Testing second-order perturbation theory for a sextic potential in five dimensions

(a) A particle in five dimensions has H = −∇² + V with V = r⁶/4 − r⁴/3 + 4r² (ħ²/2m = 1). E₀ is its lowest energy with angular momentum ℓ = 1. Let C be the energy through second order in P = r⁶/4 − r⁴/3. First order is too high and the second-order term is negative, which suggests E₀ ≥ C. Prove or refute this.
(b) As in (a), with V = r⁶/4 − r⁴/2 + 4r² and P = r⁶/4 − r⁴/2.

Bounds are rounded outwards (lower ones down, upper ones up), and in the proof C is rounded towards E₀. Gaps and percentages come from the rounded numbers as printed.

(a) Writing ψ = rYf(r), with Y a spherical harmonic, makes f a radial function in 7 dimensions, with ∇²f = f″ + 6f′/r and weight r⁶.

Without P the state is φ = e^(−r²), at energy 14. Averaging over the normalized φ², ⟨rⁿ⁺²⟩/⟨rⁿ⟩ = (n + 7)/4, so ⟨r²⟩ = 7/4, ⟨r⁴⟩ = 63/16, ⟨r⁶⟩ = 693/64, ⟨r⁸⟩ = 9009/256, ⟨r¹⁰⟩ = 135135/1024 and ⟨r¹²⟩ = 2297295/4096. Then the first order is ⟨r⁶/4 − r⁴/3⟩ = 693/256 − 21/16 = 357/256. The correction gφ solves −∇²g + 4rg′ = −r⁶/4 + r⁴/3 + 357/256, and matching powers gives g = −r⁶/96 − 17r⁴/768 − 51r²/512. The second order is
  ⟨g(P − 357/256)⟩ = ⟨−r¹²/384 − 19r¹⁰/9216 − 323r⁸/18432 + 391r⁶/8192 + 2023r⁴/65536 + 18207r²/131072⟩ = −765765/524288 − 285285/1048576 − 323323/524288 + 270963/524288 + 127449/1048576 + 127449/524288 = −384797/262144
so C = 14 + 357/256 − 384797/262144 < 13.927.

For real W(r), integrating ‖f′ + Wf‖² by parts gives H = A†A + U, with A = d/dr + W and U = V + div W − W², where div W = W′ + 6W/r (it is enough to treat f that vanish near r = 0). As A†A ≥ 0, E₀ ≥ inf U, and a number lies under U if the difference can be written with no negative term. With W = ar, U = r⁶/4 − r⁴/3 + (4 − a²)r² + 7a, and inf U is largest near a = 2.20. For W = 7r/3,
  div W = 49/3 and W² = 49r²/9
  U = r⁶/4 − r⁴/3 − 13r²/9 + 49/3
  U − 169/12 = r⁶/4 − r⁴/3 − 13r²/9 + 9/4 = (r² − 2)²(r²/4 + 2/9) + (4/9)(r² − 7/4)² ≥ 0
so E₀ ≥ 169/12 > 14.083. That exceeds C, so the claim is true here.

Upper bound. The mean energy of any trial state is at least E₀. The state f = e^(−ar²/2) has ⟨rⁿ⁺²⟩/⟨rⁿ⟩ = (n + 7)/(2a), and kinetic energy 7a/2. So ⟨H⟩ = 7a/2 + 693/(32a³) − 21/(4a²) + 14/a, which has a minimum near a = 2.43, and a = 5/2 gives E₀ ≤ 35/4 + 693/500 − 21/25 + 28/5 = 1862/125 = 14.896.

A more flexible state does better. Take f = (1 + 2r²/3)φ with φ = e^(−3r²/2), so that f′/φ = −2r³ − 5r/3. Averaging over the normalized φ², ⟨rⁿ⁺²⟩/⟨rⁿ⟩ = (n + 7)/6, so ⟨r²⟩ = 7/6, ⟨r⁴⟩ = 7/4, ⟨r⁶⟩ = 77/24, ⟨r⁸⟩ = 1001/144 and ⟨r¹⁰⟩ = 5005/288. Then
  norm = ⟨4r⁴/9 + 4r²/3 + 1⟩ = 7/9 + 14/9 + 1 = 10/3
  kinetic = ⟨4r⁶ + 20r⁴/3 + 25r²/9⟩ = 77/6 + 35/3 + 175/54 = 749/27
  potential = ⟨r¹⁰/9 + 5r⁸/27 + 19r⁶/12 + 5r⁴ + 4r²⟩ = 5005/2592 + 5005/3888 + 1463/288 + 35/4 + 14/3 = 84427/3888
and E₀ ≤ (749/27 + 84427/3888)/(10/3) < 14.837.

So 14.083 ≤ E₀ ≤ 14.837, a gap of 5.1% of the height above the bottom of the well. Numerically (uncertified) E₀ ≈ 14.8234. On the same scale the lower bound misses it by 5.0%, and the upper bounds 14.896 and 14.837 by 0.49% and 0.092%. C ≈ 13.9266 lies below the numerical E₀ by 6.0% of that scale.

(b) Without P the state is φ = e^(−r²), at energy 14. Averaging over the normalized φ², ⟨rⁿ⁺²⟩/⟨rⁿ⟩ = (n + 7)/4, so ⟨r²⟩ = 7/4, ⟨r⁴⟩ = 63/16, ⟨r⁶⟩ = 693/64, ⟨r⁸⟩ = 9009/256, ⟨r¹⁰⟩ = 135135/1024 and ⟨r¹²⟩ = 2297295/4096. Then the first order is ⟨r⁶/4 − r⁴/2⟩ = 693/256 − 63/32 = 189/256. The correction gφ solves −∇²g + 4rg′ = −r⁶/4 + r⁴/2 + 189/256, and matching powers gives g = −r⁶/96 − 3r⁴/256 − 27r²/512. The second order is
  ⟨g(P − 189/256)⟩ = ⟨−r¹²/384 + 7r¹⁰/3072 − 15r⁸/2048 + 279r⁶/8192 + 567r⁴/65536 + 5103r²/131072⟩ = −765765/524288 + 315315/1048576 − 135135/524288 + 193347/524288 + 35721/1048576 + 35721/524288 = −248157/262144
so C = 14 + 189/256 − 248157/262144 < 13.792.

With W = br² + a, U = r⁶/4 − (b² + 1/2)r⁴ + (4 − 2ab)r² + 8br − a² + 6a/r, and inf U is largest near a = 1.10 and b = 1.08. For W = 21r²/20 + 23/20,
  div W = 42r/5 + 69/(10r) and W² = 441r⁴/400 + 483r²/200 + 529/400
  U = r⁶/4 − 641r⁴/400 + 317r²/200 + 42r/5 − 529/400 + 69/(10r)
  r(U − 283/20) = r⁷/4 − 641r⁵/400 + 317r³/200 + 42r²/5 − 6189r/400 + 69/10 = (r − 1)²[(r − 8/5)²(r³/4 + 13r²/10 + 1067r/400 + 1003/1000) + 2(r − 7/5)² + 83r/10000 + 933/25000] + (27/200)(r − 5/3)² ≥ 0
so E₀ ≥ 283/20 = 14.15. That exceeds C, so the claim is true here.

Upper bound. The state f = e^(−ar²/2) has ⟨rⁿ⁺²⟩/⟨rⁿ⟩ = (n + 7)/(2a), and kinetic energy 7a/2. So ⟨H⟩ = 7a/2 + 693/(32a³) − 63/(8a²) + 14/a, which has a minimum near a = 2.34, and a = 7/3 gives E₀ ≤ 49/6 + 2673/1568 − 81/56 + 6 = 67855/4704 < 14.425.

A more flexible state does better. Take f = (1 + 4r²/5)φ with φ = e^(−3r²/2), so that f′/φ = −12r³/5 − 7r/5. Averaging over the normalized φ², ⟨rⁿ⁺²⟩/⟨rⁿ⟩ = (n + 7)/6, so ⟨r²⟩ = 7/6, ⟨r⁴⟩ = 7/4, ⟨r⁶⟩ = 77/24, ⟨r⁸⟩ = 1001/144 and ⟨r¹⁰⟩ = 5005/288. Then
  norm = ⟨16r⁴/25 + 8r²/5 + 1⟩ = 28/25 + 28/15 + 1 = 299/75
  kinetic = ⟨144r⁶/25 + 168r⁴/25 + 49r²/25⟩ = 462/25 + 294/25 + 343/150 = 4879/150
  potential = ⟨4r¹⁰/25 + 2r⁸/25 + 201r⁶/100 + 59r⁴/10 + 4r²⟩ = 1001/360 + 1001/1800 + 5159/800 + 413/40 + 14/3 = 11893/480
and E₀ ≤ (4879/150 + 11893/480)/(299/75) = 137529/9568 < 14.374.

So 14.150 ≤ E₀ ≤ 14.374, a gap of 1.6% of the height above the bottom of the well. Numerically (uncertified) E₀ ≈ 14.3601. On the same scale the lower bound misses it by 1.5%, and the upper bounds 14.425 and 14.374 by 0.45% and 0.097%. C ≈ 13.7916 lies below the numerical E₀ by 4.0% of that scale.